Heisenberg network of six spins with a uniform cavity mode

With Pauli matrices X, Y, Z, and no cut-off on the quanta, whose energy is the unit,
H = h + a†a + gV(a + a†), g = 0.3,
h = 0.5(X₁ + X₂ + X₃ + X₄ + X₅ + X₆) + X₁X₂ + Y₁Y₂ + Z₁Z₂ + X₂X₃ + Y₂Y₃ + Z₂Z₃ + X₂X₄ + Y₂Y₄ + Z₂Z₄ + X₂X₆ + Y₂Y₆ + Z₂Z₆ + X₃X₄ + Y₃Y₄ + Z₃Z₄ + X₄X₅ + Y₄Y₅ + Z₄Z₅ + X₅X₆ + Y₅Y₆ + Z₅Z₆,
V = Z₁ + Z₂ + Z₃ + Z₄ + Z₅ + Z₆.
Enclose the lowest energy E.

Bounds are rounded outwards (lower ones down, upper ones up). Gaps come from the printed numbers.

h has the lowest level −10.16249. With |A|² = A†A, dropping |a + gV|² leaves h − 0.09V² ≥ −10.359, where
V² = 6 + 2(Z₁Z₂ + Z₁Z₃ + Z₁Z₄ + Z₁Z₅ + Z₁Z₆ + Z₂Z₃ + Z₂Z₄ + Z₂Z₅ + Z₂Z₆ + Z₃Z₄ + Z₃Z₅ + Z₃Z₆ + Z₄Z₅ + Z₄Z₆ + Z₅Z₆).
The bound ignores the commutators
C = [h, V] = −i(Y₁ + Y₂ + Y₃ + Y₄ + Y₅ + Y₆),
D = [V, C] = −2(X₁ + X₂ + X₃ + X₄ + X₅ + X₆),
C†C = 6 + 2(Y₁Y₂ + Y₁Y₃ + Y₁Y₄ + Y₁Y₅ + Y₁Y₆ + Y₂Y₃ + Y₂Y₄ + Y₂Y₅ + Y₂Y₆ + Y₃Y₄ + Y₃Y₅ + Y₃Y₆ + Y₄Y₅ + Y₄Y₆ + Y₅Y₆).

Eigenstates have ⟨[H, Va]⟩ = ⟨(C − V)a − gV²⟩ = 0. Adding cg times this and its adjoint turns the square into |a + g(1 − c)V − gcC|², and leaves h − g²[(1 + c²)V² − c(1 − c)D + c²C†C]. Its lowest level, a lower bound on E for any c, is at least −10.322 at c = 0.15, −10.317 at 0.2, −10.315 at 0.25, −10.317 at 0.3 and −10.332 at 0.4 (near the best of eleven values tried, 20 ms in all). For c = 0.25 the operator is
h − 0.095625V² + 0.016875D − 0.005625C†C = −0.6075 + 0.46625(X₁ + X₂ + X₃ + X₄ + X₅ + X₆) + X₁X₂ + X₂X₃ + X₂X₄ + X₂X₆ + X₃X₄ + X₄X₅ + X₅X₆ + 0.98875(Y₁Y₂ + Y₂Y₃ + Y₂Y₄ + Y₂Y₆ + Y₃Y₄ + Y₄Y₅ + Y₅Y₆) + 0.80875(Z₁Z₂ + Z₂Z₃ + Z₂Z₄ + Z₂Z₆ + Z₃Z₄ + Z₄Z₅ + Z₅Z₆) − 0.01125(Y₁Y₃ + Y₁Y₄ + Y₁Y₅ + Y₁Y₆ + Y₂Y₅ + Y₃Y₅ + Y₃Y₆ + Y₄Y₆) − 0.19125(Z₁Z₃ + Z₁Z₄ + Z₁Z₅ + Z₁Z₆ + Z₂Z₅ + Z₃Z₅ + Z₃Z₆ + Z₄Z₆).

The adiabatic bound works with the coordinate q = (a + a†)/2 instead. The zero-point energy of an oscillator of frequency κ gives a†a ≥ (1 − κ²)q² − (1 − κ)/2, and what is left can be minimized at each q. The lowest level of h + 0.6qV is concave in q, so it lies above its chords, and its slope is at most 3.6 in size. At q = 0, ±0.4, …, ±2.4 it is at least −10.163, −10.272, −10.549, −10.916, −11.328, −11.763, −12.212. With κ = 0.65 the worst piece is −9.995 − 0.6925q + 0.5775q² − 0.175, at q ≈ 0.600, so E ≥ −10.378. A finer and wider grid gives −10.363 at κ = 0.65, and a coherent state at q = 0 gives E ≤ −10.162.

Ritz gives −10.252 with 1 quantum, −10.2648 with 2 and −10.2665133 with 4. From below, E ≥ x if every 64×64 pivot Fₙ = h + n − x − (n + 1)g²VFₙ₊₁⁻¹V is positive, where a completed square shows Fₙ ≥ n/2 for large n. With that and Ritz at 23 quanta, E is in [−10.2665230, −10.2665229] (0.1 s). Relative to the shift from h's level (≈ 0.104) the gaps are 89% (square), 47% (commutator) and 93% (adiabatic).

uncertified means | h | V² | D | C†C
lowest level at c = 0 | −10.15 | 2.35 | 3.94 | 1.65
at c = 0.25 | −10.14 | 2.38 | 3.93 | 1.62
Ritz state, with ⟨a†a⟩ ≈ 0.072 | −10.10 | 2.31 | 3.74 | 1.92

As g varies, with the lower bounds on the left:
g | square | commutator (c) | adiabatic (κ) | E | coherent state
0.075 | −10.174 | −10.171 (0.25) | −10.178 (0.97) | [−10.169, −10.168] | −10.162
0.15 | −10.209 | −10.198 (0.25) | −10.213 (0.9) | [−10.186, −10.185] | −10.162
0.225 | −10.269 | −10.244 (0.25) | −10.270 (0.8) | [−10.218, −10.217] | −10.162
0.3 | −10.359 | −10.315 (0.25) | −10.363 (0.65) | [−10.267, −10.266] | −10.162
0.45 | −10.647 | −10.558 (0.25) | −10.682 (0.35) | [−10.451, −10.450] | −10.281
0.6 | −11.115 | −10.994 (0.2) | −11.230 (0.2) | [−10.849, −10.848] | −10.762